A bulk donor with uniaxial chiral spin–orbit coupling, in a Zeeman field

In effective atomic units, H = ½p² + 0.2(σ_xp_x + σ_yp_y) + σ_zp_z − 0.2σ_z − 1/r, with Pauli matrices σ. Enclose E, the lowest level with J_z = L_z + σ_z/2 = 1/2, in the 3D continuum.

Bounds are rounded outwards (lower ones down, upper ones up), and each ε up to which W ≥ 0 is proved is rounded down. Gaps and percentages come from the printed numbers.

Without the attraction, H₀ has the lowest band ½p² − √((0.2p_x)² + (0.2p_y)² + (p_z − 0.2)²). At its minimum the spin lies along the field, and the energy is E₀ = −1²/2 − 0.2 = −0.7.

Absorbing the coupling into a matrix gauge field costs at most (0.04 + 0.04 + 1)/2, so the diamagnetic inequality gives E ≥ −0.5 − 0.54 − 0.2 = −1.24. Giving 0.245p² to the attraction puts its lowest level in this sector, n = 1, at −0.5/0.49. Then the band of H₀ − 0.245p² starts at −1²/1.02 − 0.2 = −301/255. Together, E ≥ −2.2009. From above, the trial function e^(−λr) with nℓ, m, spin = 1s, 0, ↑ has ⟨H⟩ = 0.5λ² − λ − 0.2, and λ = 1 gives E ≤ −0.7.

To prove E ≥ ε, show that H − ε has no negative eigenvalue. For a share t of the kinetic energy, write H − ε = [t(p² + λ²)/2 − 1/r] + W. The bracket is diagonal in the Sturmians, which are Coulomb functions with the common exponent λ and ⟨1/r⟩ = 1, here times i^ℓ. Its entries are tλn − 1, with n = radial nodes + ℓ + 1, so only the first few are negative. If W ≥ 0, then W ≥ WP(PWP)⁻¹PW for any projector P (Aronszajn), and with P on a few Sturmians that leaves a finite matrix. For one function φ, with w = ⟨s, Wφ⟩ on each Sturmian s, the determinant changes sign, so that one negative eigenvalue is lifted, if ⟨φ, Wφ⟩ + Σw²/(tλn − 1) < 0. Sturmians left out of a table have w = 0.

Take t = 0.36, λ = 1.8 and ε = −1.57. Then the band of H₀ − 0.18p² starts at −1²/1.28 − 0.2 = −0.98125. That is at least ε + tλ²/2 = −0.9868, so W ≥ 0. For the single Sturmian φ with nℓ, m, spin = 1s, 0, ↑,
  Wφ = [1.152/r − 0.05 + 0.2(σ_xp_x + σ_yp_y) + σ_zp_z − 0.2σ_z]φ.
The table has each operator's element between s and φ at λ = 1. By scaling, w is their sum with the weights −0.05/1.8 ≈ −0.027778, 0.2, 1 and −0.2/1.8 ≈ −0.11111, plus 1.152 for s = φ.
s (nℓ, m, spin) | overlap | σ_xp_x + σ_yp_y | σ_zp_z | σ_z | w | tλn − 1 | w²/(tλn − 1)
1s, 0, ↑ | 1 | 0 | 0 | 1 | 1.013 | −0.352 | −2.915
2s, 0, ↑ | −√2/2 | 0 | 0 | −√2/2 | 0.09821 | 0.296 | 0.03259
2p, 1, ↓ | 0 | −1 | 0 | 0 | −0.2000 | 0.296 | 0.1351
2p, 0, ↑ | 0 | 0 | √2/2 | 0 | 0.7071 | 0.296 | 1.689
The last column and ⟨φ, Wφ⟩ = 1.013 add up to −0.045 < 0. That lifts the bracket's only negative entry, so E ≥ −1.57.

Now P takes all Sturmians with n ≤ N. The upper bound is Rayleigh–Ritz's in the same shells, with its own λ, and both are checked in interval arithmetic.
N | functions | λ | t | lower | upper | gap/binding | seconds, given λ
1 | 1 | 1.7 | 0.38 | −1.57 | −0.70 | 1.7 | 0.009
2 | 4 | 1.5 | 0.33 | −1.35 | −1.07 | 0.55 | 0.009
3 | 9 | 1.5 | 0.297 | −1.246 | −1.171 | 0.15 | 0.01
5 | 25 | 1.5 | 0.28 | −1.2116 | −1.2070 | 0.0090 | 0.01
7 | 49 | 1.5 | 0.28 | −1.209628 | −1.20940 | 4.5e-4 | 0.02
10 | 100 | 1.5 | 0.28 | −1.20953945 | −1.2095374 | 4.0e-6 | 0.02
14 | 196 | 1.5 | 0.28 | −1.2095387350 | −1.2095387320 | 5.9e-9 | 0.04
The binding energy obeys 0.5095387320 ≤ E₀ − E ≤ 0.5095387350, and relative gaps use its lower end. The earlier lower bounds fall short of the best upper one by 6.0% (diamagnetic inequality), 195% (shared kinetic energy) and 71% (one-function projection).

Perturbation theory from −1/2 adds −0.2 at first order, and −0.54 (ℓ = 1) at second order. Its total, −1.2400, is below the best lower bound by 6.0% of the binding energy.

Keeping only the lowest angular momenta, at N = 7 and the same λ, with t searched afresh:
max ℓ | its weight in ψ at N = 14 (uncertified) | lower | upper
0 | 0.5097 | −1.57 | −0.69
1 | 0.3414 | −1.33 | −1.08
2 | 0.1106 | −1.246 | −1.178
3 | 0.0294 | −1.2175 | −1.2022
4 | 0.0069 | −1.2111 | −1.2078

At N = 7 and λ = 1.5, a small t leaves more Sturmians with tλn < 1, and a large t makes W ≥ 0 fail sooner:
t | 1/(tλ) | W ≥ 0 is proved up to ε = | lower
0.03 | 22.2 | −0.7493 | none found
0.07 | 9.52 | −0.8164 | none found
0.2 | 3.33 | −1.0500 | −1.20986
0.28 | 2.38 | −1.2095 | −1.209628
0.56 | 1.19 | −1.9664 | −1.967

The best Ritz function's moments (uncertified), with the first trial's in brackets, are ⟨1/r⟩ ≈ 1.02 (1.00), ⟨r⟩ ≈ 1.47 (1.50), ⟨σ_xp_x + σ_yp_y⟩ ≈ −0.0969 (0), ⟨σ_zp_z⟩ ≈ −0.988 (0) and ⟨σ_z⟩ ≈ 0.991 (1.00).

Other levels, bounded the same way:
sector | level | lower | upper | level − E ≥ | ≤
J_z = −1/2 | 1 | −0.83566 | −0.83564 | 0.37387 | 0.37390
J_z = 3/2 | 1 | −0.82839 | −0.82838 | 0.38114 | 0.38116

Varying the Zeeman field:
Zeeman field | E₀ | binding at least | at most
0 | −0.5 | 0.51188 | 0.51189
0.1 | −0.6 | 0.51053 | 0.51054
0.2 | −0.7 | 0.50953 | 0.50954
0.4 | −0.9 | 0.50809 | 0.50811
0.8 | −1.3 | 0.50631 | 0.50633